A strict-correlation bound on the ground state of five electrons hopping on 8 sites of a triangular lattice

A finite lattice model has five spin-½ electrons, at most two per site. Along two unit vectors at 60°, the sites are A (2,0), B (0,1), C (1,1), D (2,1), E (1,2), F (2,2), G (3,2), H (2,3):

     A
  B C D
     E F G
        H

The Coulomb pair energy 60/r is rounded to w = 60, 35, 30, 23, 20, 17, 17 at squared distances r² = 1, 3, 4, 7, 9, 12, 13. A pair on one site has w = 90. A uniform field, adding 12 per unit of the first coordinate, gives the rounded site energies v = A 24, B 0, C 12, D 24, E 12, F 24, G 36, H 24. With n_i counting the particles on site i, the Hamiltonian is Ĥ = T + Σ v_i n_i + W, where W is the total repulsion and T hops with amplitude −t = −5 along the bonds AC, AD, BC, CD, CE, DE, DF, EF, FG, FH, GH. E₀ is its lowest eigenvalue.

Bounds are rounded outwards (lower ones down, upper ones up). Gaps come from the printed numbers.

The pair energies are
   A  B  C  D  E  F  G  H
A 90 35 60 60 35 30 23 20
B    90 60 30 35 23 17 17
C       90 60 60 35 23 23
D          90 60 60 35 30
E             90 60 30 35
F                90 60 60
G                   90 60
H                      90

Upper bounds. Without hopping, the best configuration (list of occupied sites) is ABEGH, with repulsion 35 + 35 + 23 + 20 + 35 + 17 + 17 + 30 + 35 + 60 = 307 and site energy 96, so E₀ ≤ 403. A trial vector from diagonalizing 1568 states of least |S_z| gives E₀ ≤ 392.66, with ⟨n⟩ = A 0.95, B 1.01, C 0.08, D 0.07, E 0.87, F 0.09, G 0.87, H 1.05 (rounding makes them total 4.99). Gaps are relative to the 10.34 that hopping gains.

Lower bounds. For any potential u, Ĥ = (T + Σ (v_i + u_i) n_i) + (W − Σ u_i n_i). The first part describes free fermions, and is at least the sum of its lowest filled levels, which are rounded down here. The second is classical, and is at least its minimum over the 504 configurations.
1. Take u = 0. The filled levels sum to −2·2.77 + 2·3.71 + 14.22 = 16.10. The classical minimum is 307, at ABEGH. So E₀ ≥ 323.10 (gap 673%).
2. Take u = −v, which leaves bare hopping. The filled levels sum to −2·15.76 − 2·9.28 − 2.18 = −52.26. The classical minimum is 307 + 96 = 403, at ABEGH. So E₀ ≥ 350.74 (gap 405%).
3. Take the mean field of the trial occupations, Σ_{j≠i} w_ij ⟨n_j⟩ + 45⟨n_i⟩, rounded and shifted: u = (10, 0, 74, 64, 34, 79, 26, 24). The filled levels sum to −2·0.30 + 2·32.89 + 44.08 = 109.26. The classical minimum is 486 − 332 = 154, at CCFFG. So E₀ ≥ 263.26 (gap 1251%).
4. Maximize over u, which is Kohn–Sham theory with the strictly correlated functional, and round: u = (11, 34, 47, 36, 24, 33, 0, 11). The filled levels sum to 2·27.99 + 2·30.45 + 33.77 = 150.65. The classical minimum is 350 − 123 = 227, at ABBFH (tied with ABCFH, ABEGH and BCDGH). So E₀ ≥ 377.65 (gap 145%).

Before u is rounded, mixtures of the free ground states and of the classical minima share one density, A 0.85, B 1.13, C 0.19, D 0.15, E 0.68, F 0.17, G 0.83, H 1.00 (uncertified). The determinant of the filled levels is itself a trial state, with energy at most 416.0, which is worse than not hopping at all. The gap of 15.01 has two sources: the trial vector lies 8.77 above step 4's sum of levels and 6.24 above its classical minimum. Eight of the vector's likeliest configurations are
configuration | repulsion W | Σu | W − Σu above its minimum | probability
ABEGH | 307 | 80 | 0 | 0.670
ABEHH | 339 | 91 | 21 | 0.080
ABEFH | 350 | 113 | 10 | 0.038
ABCGH | 338 | 103 | 8 | 0.034
ABDGH | 327 | 92 | 8 | 0.032
ABEGG | 335 | 69 | 39 | 0.022
ABEFG | 348 | 102 | 19 | 0.018
BCEGH | 360 | 116 | 17 | 0.015

Changing the hopping, with u optimized anew and each gap relative to that hopping's gain:
t | E₀ ≥, with u = 0 | E₀ ≥, best u | E₀ ≤ | gap
1 | 341.3 | 400.330 | 402.634 | 630%
3 | 334.4 | 391.04 | 399.47 | 239%
5 | 323.1 | 377.65 | 392.66 | 145%
10 | 283.1 | 336.13 | 360.31 | 57%
30 | 85.8 | 143.34 | 174.00 | 13%
100 | −641.9 | −573.35 | −539.70 | 3.6%